Ground-state bootstrap of an anharmonic well in a magnetic field

A spinless particle of unit mass and charge moves in ℝ², with ħ = 1, in a uniform field B = 4 across the plane. H = ½(p − A)² + V, with A = ½B(−y, x) and
  V = 0.1x⁴ + 0.5y² + 0.25x²y² + 0.5y.
Bound the ground energy E₀ on both sides.

Bounds, including those on V and trial energies, are rounded outwards (lower ones down, upper ones up). Widths, growth factors and percentages come from the printed numbers, and keep two significant digits.

Expanded,
  H = 0.5p_x² + 0.5p_y² − 2xp_y + 2yp_x + 0.1x⁴ + 0.25x²y² + 2x² + 2.5y² + 0.5y.
Means are averaged over the symmetry x → −x with complex conjugation. The equations of motion are
  i[H, x] = p_x + 2y
  i[H, y] = p_y − 2x
  i[H, p_x] = 2p_y − 0.4x³ − 0.5xy² − 4x
  i[H, p_y] = −2p_x − 0.5x²y − 5y − 0.5
and stationarity gives
  O = x: ⟨p_x⟩ + 2⟨y⟩ = 0
  O = p_y: −2⟨p_x⟩ − 0.5⟨x²y⟩ − 5⟨y⟩ − 0.5 = 0
  O = xy: ⟨xp_y⟩ + ⟨yp_x⟩ − 2⟨x²⟩ + 2⟨y²⟩ = 0
  O = xp_x: ⟨p_x²⟩ + 2⟨xp_y⟩ + 2⟨yp_x⟩ − 0.4⟨x⁴⟩ − 0.5⟨x²y²⟩ − 4⟨x²⟩ = 0
  O = yp_y: ⟨p_y²⟩ − 2⟨xp_y⟩ − 2⟨yp_x⟩ − 0.5⟨x²y²⟩ − 5⟨y²⟩ − 0.5⟨y⟩ = 0
No operator lowers the ground energy, so ⟨O†[H, O]⟩ ≥ 0:
  O = x − iy: −⟨xp_y⟩ + ⟨yp_x⟩ + 2⟨x²⟩ + 2⟨y²⟩ + 1 ≥ 0
  O = p_x + ip_y: −2⟨p_x²⟩ − 2⟨p_y²⟩ + 0.4⟨x³p_y⟩ − 0.5⟨x²yp_x⟩ + 0.5⟨xy²p_y⟩ + 4⟨xp_y⟩ − 5⟨yp_x⟩ − 0.5⟨p_x⟩ + 0.85⟨x²⟩ + 0.25⟨y²⟩ + 4.5 ≥ 0
  O = p_x − ip_y: 2⟨p_x²⟩ + 2⟨p_y²⟩ − 0.4⟨x³p_y⟩ + 0.5⟨x²yp_x⟩ − 0.5⟨xy²p_y⟩ − 4⟨xp_y⟩ + 5⟨yp_x⟩ + 0.5⟨p_x⟩ + 0.85⟨x²⟩ + 0.25⟨y²⟩ + 4.5 ≥ 0
  O = p_x − ix: −⟨p_x²⟩ + 2⟨xp_y⟩ − 2⟨yp_x⟩ − 0.4⟨x⁴⟩ − 0.5⟨x²y²⟩ − 3.4⟨x²⟩ + 0.25⟨y²⟩ + 2.5 ≥ 0
  O = p_y − iy: −⟨p_y²⟩ + 2⟨xp_y⟩ − 2⟨yp_x⟩ − 0.5⟨x²y²⟩ + 0.25⟨x²⟩ − 5⟨y²⟩ − 0.5⟨y⟩ + 3 ≥ 0
Products of x and p are Weyl-ordered.

The lowest Landau level and V ≥ −0.126, which a sum of squares proves, give E₀ ≥ 1.874. With mixed moments, H equals 1.993 + v†Gv, where the positive pivots of G's Gaussian elimination show that it is a sum of squares:
  v = (ip_y, p_x, ixy, x², y, ix, 1), G = [0.5, 0.4688, 0, −0.02285, 1.111, −1, 0.08175; 0.4688, 0.5, 0.0286, 0, 1, −1.009, 0; 0, 0.0286, 0.25, 0.01009, −0.0197, 0.0659, −0.03622; −0.02285, 0, 0.01009, 0.1, −0.0659, 0.0203, −0.06409; 1.111, 1, −0.0197, −0.0659, 2.5, −2.173, 0.2357; −1, −1.009, 0.0659, 0.0203, −2.173, 2.12818, −0.0728; 0.08175, 0, −0.03622, −0.06409, 0.2357, −0.0728, 0.127], pivots ≈ 0.50, 0.060, 0.24, 0.091, 0.0026, 0.0018, 0.0039
So E₀ ≥ 1.993.

By themselves, squares O†O with O above weight 2 add nothing, since their leading terms can't cancel. They count in the rows that impose both ⟨O†O⟩ ≥ 0 and ⟨O†[H, O]⟩ ≥ 0. The weights are 1 for x and y and 2 for each momentum. The table has the least and greatest ⟨H⟩ that the constraints allow, for all O up to a weight, from exactly checked semidefinite duals. The width between them is relative to E₀ − min V ≈ 2.16.

constraints | free moments | lower | upper | width | seconds
squares only | 16 | 1.998 | none | — | 0.04
both, weight 2 | 12 | 1.998 | 2.116 | 0.055 | 0.07
both, weight 3 | 26 | 2.03054 | 2.03128 | 3.4×10⁻⁴ | 0.2
both, weight 4 | 42 | 2.03065758 | 2.0306612 | 1.7×10⁻⁶ | 0.9
both, weight 5 | 69 | 2.03065775 | 2.03065777 | 9.3×10⁻⁹ | 4

A trial state with 46 oscillator states a mode gives E₀ ≤ 2.03065776. With constraints left out at weight 3, each bound's distance from the opposite end of the best interval, [2.03065775, 2.03065776], grows by the factor in brackets:

restriction | lower | upper
momenta appear in no product | 2.0254 (×45) | 2.070 (×63)
no O above weight 2 mixes variables | 2.02969 (×8.2) | 2.0349 (×6.8)
⟨O†[H, O]⟩ ≥ 0 only to weight 2, stationarity kept | 1.998 (×280) | 2.116 (×140)
⟨O†O⟩ only to weight 2 | 2.009 (×180) | 2.094 (×100)

With ⟨H⟩ at most the trial state's energy, the constraints bound other means, beside uncertified values.

mean of | certified at weight 3 | an optimum with squares only
L = xp_y − yp_x | [0.4302, 0.4349] | 0.49
x² + y² | [0.6717, 0.6741] | 0.71
y | [−0.44244, −0.44154] | −0.42
x² − y² | [−0.1031, −0.1007] | 0.0062
(x² + y²)² | [0.8234, 0.8301] | not fixed

The trial states (x + iy)ᵐ exp(−(x² + y²)/4v) have energies
  m = 0: 0.25/v + 4.5v + 0.55v² ≤ 2.152 at v = 0.23
  m = 1: 0.5/v − 2 + 9v + 1.65v² ≤ 2.332 at v = 0.23
At B = 0, weight 3 and a trial state put the ground energy in [0.7741, 0.7753], so the diamagnetic shift is in [1.25535, 1.25656]. Keeping the zero-field state adds B²⟨x² + y²⟩/8 ≈ 2.31, which is 84% above the shift's upper bound. In other fields, at weight 3:

B | E₀ | ⟨xp_y − yp_x⟩
2 | [1.1905, 1.1932] | [0.1909, 0.1991]
6 | [2.97318, 2.97363] | [0.6850, 0.6943]
8 | [3.94564, 3.94594] | [0.9432, 0.9519]